20 strictly correlated electrons in a Gaussian cloud

In continuous three-dimensional space, 20 electrons have a density ρ ∝ exp(−r²). Pairs at distance d repel with w = 1/√(d² + 0.25). V is the least mean repulsion of any plan, a joint distribution of the 20 positions with density ρ.

Bounds on V are rounded outwards (lower ones down, upper ones up), and percentages come from the printed numbers.

A first bound uses only ∫r²ρ = 20·1.5 = 30. As Σ_{i<j} d² = 20Σ|r_i|² − |Σr_i|², the mean d² of the 190 pairs is at most (2/19)·30 ≈ 3.16, and since w is falling and convex in d², V is at least 190 times w at that d²: V ≥ 102.

Upper bounds. The mean number N(r) within r is 1, 2, … at r = 0.419, 0.541, 0.632, 0.709, 0.779, 0.844, 0.906, 0.967, 1.03, 1.09, 1.15, 1.21, 1.28, 1.35, 1.43, 1.52, 1.63, 1.77, 1.98. Cut ρ into 2000 thin shells of equal weight, deal them into 100 equally likely configurations, optimize each one's angles and rotate it at random. Placing electrons at N(r) = t, 1 + t, 2 + t, … for 0 < t < 1 gives V ≤ 121.946, the zigzag t, 2 − t, 2 + t, 4 − t, 4 + t, … gives 121.895, and annealing the deal gives 121.881 (13 s).

Lower bounds. Suppose w ≥ g = u(r) + u(r′) + Σ_{l≤L} K_l(r, r′) P_l(cos θ) at all radii and mutual angles θ, where each kernel K_l is positive semidefinite. Summed over all pairs and self-pairs, its term is a sum of squared multipole moments, which average at least those of ρ (zero for l > 0). So V ≥ 19∫ρu + ½∬ρρK₀ − ½Σ∫ρK_l(r, r). A semidefinite program finds g in 20 radial splines, and interval arithmetic checks it everywhere, lowering it slightly where needed. Gaps to the best plan are relative to its repulsion:
L | unknowns | V ≥ | gap | time | g at r = r′ = 1.1
0 | 210 | 89.003 | 27% | 5 s | 0.443
1 | 420 | 114.411 | 6.1% | 12 s | 0.611 + 0.247 cos θ
2 | 630 | 119.342 | 2.1% | 13 s | 0.658 + 0.317 cos θ + 0.102 P₂
3 | 840 | 121.319 | 0.46% | 15 s | 0.687 + 0.371 cos θ + 0.167 P₂ + 0.059 P₃
4 | 1050 | 121.746 | 0.11% | 20 s | 0.699 + 0.395 cos θ + 0.199 P₂ + 0.085 P₃ + 0.025 P₄
6 | 1470 | 121.816 | 0.053% | 27 s | 0.705 + 0.406 cos θ + 0.215 P₂ + 0.100 P₃ + 0.038 P₄ + 0.009 P₅
8 | 1890 | no gain | 0.053% | 38 s | 0.705 + 0.406 cos θ + 0.215 P₂ + 0.100 P₃ + 0.037 P₄ + 0.009 P₅
Terms of g under 0.0005 in size are left out.

So 121.816 ≤ V ≤ 121.881. What follows is uncertified.

The bound's derivative approximates the Kantorovich potential v = δV/δρ; a trap −v would balance the repulsion. The last three columns are averages over the best plan, for an electron at r and for the count within r:
r | N(r) | ρ | v − v(2.4) | outward force | distance to nearest neighbour | count's variance
0.24 | 0.20 | 3.4 | 9.10 | 2.0 | 0.74 | 0.2
0.35 | 0.60 | 3.2 | 8.83 | 2.9 | 0.74 | 0.2
0.61 | 2.74 | 2.5 | 7.87 | 4.4 | 0.75 | 0.7
0.76 | 4.72 | 2.0 | 7.17 | 5.0 | 0.80 | 0.9
0.9 | 6.90 | 1.6 | 6.44 | 5.3 | 0.82 | 1.2
1 | 8.55 | 1.3 | 5.91 | 5.4 | 0.84 | 1.8
1.2 | 11.79 | 0.85 | 4.82 | 5.3 | 0.91 | 1.0
1.3 | 13.27 | 0.66 | 4.30 | 5.2 | 0.96 | 0.7
1.5 | 15.75 | 0.38 | 3.30 | 4.7 | 1.1 | 0.6
1.7 | 17.54 | 0.20 | 2.41 | 4.3 | 1.1 | 0.8
2.1 | 19.36 | 0.044 | 0.902 | 3.3 | 1.4 | 0.3
2.4 | 19.82 | 0.011 | 0 | 2.7 | 1.6 | 0.1

How closely the rounded series for g follow w at r = r′ = 1.1:
θ | w | L = 1 | L = 2 | L = 4 | L = 8
15° | 1.734 | 0.850 | 1.056 | 1.345 | 1.401
30° | 1.320 | 0.825 | 0.996 | 1.194 | 1.222
45° | 1.021 | 0.786 | 0.908 | 1.003 | 1.010
60° | 0.828 | 0.735 | 0.804 | 0.827 | 0.827
75° | 0.700 | 0.675 | 0.699 | 0.696 | 0.698
90° | 0.612 | 0.611 | 0.607 | 0.609 | 0.611
105° | 0.551 | 0.547 | 0.535 | 0.550 | 0.551
120° | 0.508 | 0.488 | 0.487 | 0.507 | 0.507
150° | 0.458 | 0.397 | 0.447 | 0.454 | 0.458
180° | 0.443 | 0.364 | 0.443 | 0.443 | 0.442

Each program's dual is a relaxed pair distribution. In any plan 20 + 2⟨Σ_{i<j} P_l(cos θ)⟩ is a mean square, but these distributions need to keep it nonnegative only for l ≤ L:
l | L = 1 | L = 2 | L = 4 | L = 8 | plan
1 | 0.2 | 0.1 | 0.2 | 0.2 | 0.2
2 | −165 | 1.5 | 0.3 | 0.3 | 0.3
3 | 48 | −165 | 3 | 1.2 | 1.5
4 | 153 | 151 | 7 | 9 | 10
5 | −14 | 12 | −44 | 1.7 | 3
6 | −83 | 121 | 114 | 33 | 44